Error bounds on the number of promoted electrons in BeAl

BeAl has a bond of 2.43 Å, with z pointing from Be to Al. Ĥ is the Coulomb Hamiltonian of 5 electrons (12 more are frozen) in 8 orbitals: 5σ² 6σ² 2π¹ of Hartree–Fock (ROHF) in cc-pVTZ, and the 5 virtual combinations closest to the ANO-RCC-MB space. Its rounded integrals define a finite-basis problem, not the continuum one. Energies are in mEh, with totals counted from E(ROHF) = −256.447 Eh. The spin-averaged Fock levels are 5σ −451 (62% on Al), 6σ −277 (54% on Al), 2π −85/23, 7σ 24 (64% on Be), 3π 126/135 and 8σ 308 (51% on Be). Percentages are uncertified weights of orbitals on atoms and, below, of vectors in excitations i → a of the ROHF determinant (only the largest are listed).

ψ is the lowest of 252 ²B₁ states (in C₂v), and A is the number of promoted electrons, the total occupation of the orbitals that ROHF leaves empty. Operators are projected on these states. Atomic orbitals are the valence ANO-RCC-MB functions, projected on the active orbitals and Löwdin-orthogonalized. Enclose ⟨A⟩ in ψ from the means E, a and standard deviations σ, Δ of Ĥ, A in trial states φ: configuration interaction truncated by excitation rank. A sharp floor under the second level may be used. Bounds are rounded outwards. Widths are taken from the printed bounds; other table entries, intermediate steps and diagnostics use unrounded values.

As an exception, ratios quoted in the text come from the printed numbers. Bounds on sin θ are rounded up, and the worst-case cos θ down.

The one-electron matrix of A has the rounded eigenvalues 0 (×3), 1 (×5). Filling the unrounded ones from either end with 3 up spins and 2 down spins gives A₋ = 0 ≤ A ≤ A₊ = 5. The determinant is an eigenstate of A, with Δ = 0, and its σ² = 178² is 20% 5σ 6σ → 2π 3π, 14% 6σ² → 7σ² and 12% 6σ² → 3π². The second ²B₁ level (66% 6σ → 7σ), rounded down, is β = 10. A verified Cholesky factorization of Ĥ − β plus a rank-one term proves that only ψ lies below it (this step needs the whole matrix, and is not timed below).

Write ψ = φ cos θ + χ sin θ, with χ ⊥ φ. Any admixture of levels above β adds to the spread of φ's energy, so (Temple, Eckart) tan θ ≤ σ/(β − E), which for CISD is 62.11/(10 + 63.5): at worst, sin θ = 0.646 and cos θ = 0.7633. If B ⪰ 0 has mean b in φ, Cauchy–Schwarz gives ⟨B⟩ ≥ ⟨ψ|B|φ⟩²/b ≥ (b cos θ − Δ sin θ)²/b for a positive bracket (Weinhold). Here a = 0.255 and Δ = 0.6556. For B = A the bracket is 0.255×0.7633 − 0.6556×0.646 = −0.229, which adds nothing to A₋. For B = 5 − A the bracket is 4.745×0.7633 − 0.6556×0.646 = 3.198, so ⟨A⟩ ≤ 5 − 3.198²/4.745 ≈ 2.9.

The same steps for each trial state, with the milliseconds taken to find it, give:
φ | dimension | ms | E | σ | a | Δ | sin θ ≤ | lower | upper
ROHF | 1 | <0.1 | 0.0 | 178 | 0.000 | 0 | 0.999 | A₋ | 4.99
CIS | 10 | 0.2 | −0.9 | 177 | 0.005 | 0.0689 | 0.999 | A₋ | 4.99
CISD | 60 | 0.4 | −63.5 | 62.1 | 0.255 | 0.656 | 0.646 | A₋ | 2.84
CISDT | 154 | 1 | −65.7 | 49.3 | 0.281 | 0.689 | 0.546 | A₋ | 2.29
CISDTQ | 233 | 3 | −68.2 | 8.32 | 0.310 | 0.732 | 0.106 | 0.17 | 0.52

The width at CISDTQ is 113% of 0.311, the distance from ROHF's 0 to the uncertified true 0.311.

Diagonalization (uncertified) gives E₀ = −68.26 and ⟨A⟩ = 0.3112, and locates the slack. For some of the trial states, the table compares the bound on sin θ that an exact E₀ would allow with the true value, and then shows what the error χ is made of and how much it changes ⟨A⟩:
φ | E − E₀ | Eckart's √((E − E₀)/(β − E₀)) | true sin θ | χ | cosine of χ and (A − a)φ | linear term, sin 2θ ⟨χ, Aφ⟩ | ⟨A⟩ − a
CISD | 4.7 | 0.25 | 0.086 | 47% triples | 0.31 | 0.035 | 0.056
CISDT | 2.6 | 0.19 | 0.056 | 89% quadruples | 0.24 | 0.019 | 0.030
CISDTQ | 0.054 | 0.027 | 0.0069 | 93% 5-fold excitations | 0.088 | 0.00088 | 0.0011

At CISDT, the bound on sin θ is 9.8 times the truth: it allows for an error only 78.3 above E₀, while the root-mean-square excitation is 882. For CISDT, (A − a)φ is 80% doubles and χ mainly quadruples, and taking the two as parallel overstates the linear term 4.2-fold.

With CISDTQ's sin θ ≤ 0.106, other observables are bounded too:
observable | range | ROHF | a | Δ | lower | upper
spin population of Be, n↑ − n↓ on that atom for the largest S_z | [−2, 3] | 0.33 | 0.31 | 0.676 | 0.13 | 0.48
valence population of Be, the number of electrons in its atomic orbitals | [0, 5] | 2.01 | 2.07 | 0.712 | 1.90 | 2.26

Varying Be–Al, with new orbitals, CISDTQ gives:
Be–Al | β − E | σ | sin θ ≤ | range | a | Δ | lower | upper
2.10 Å | 77 | 10.2 | 0.132 | [0, 5] | 0.33 | 0.743 | 0.16 | 0.61
2.43 Å | 78 | 8.32 | 0.106 | [0, 5] | 0.31 | 0.732 | 0.17 | 0.52
2.80 Å | 78 | 4.84 | 0.0617 | [0, 5] | 0.31 | 0.730 | 0.22 | 0.42
3.30 Å | 82 | 1.98 | 0.0240 | [0, 5] | 0.286 | 0.718 | 0.252 | 0.324
3.90 Å | 96 | 0.721 | 0.00755 | [0, 5] | 0.280 | 0.716 | 0.269 | 0.292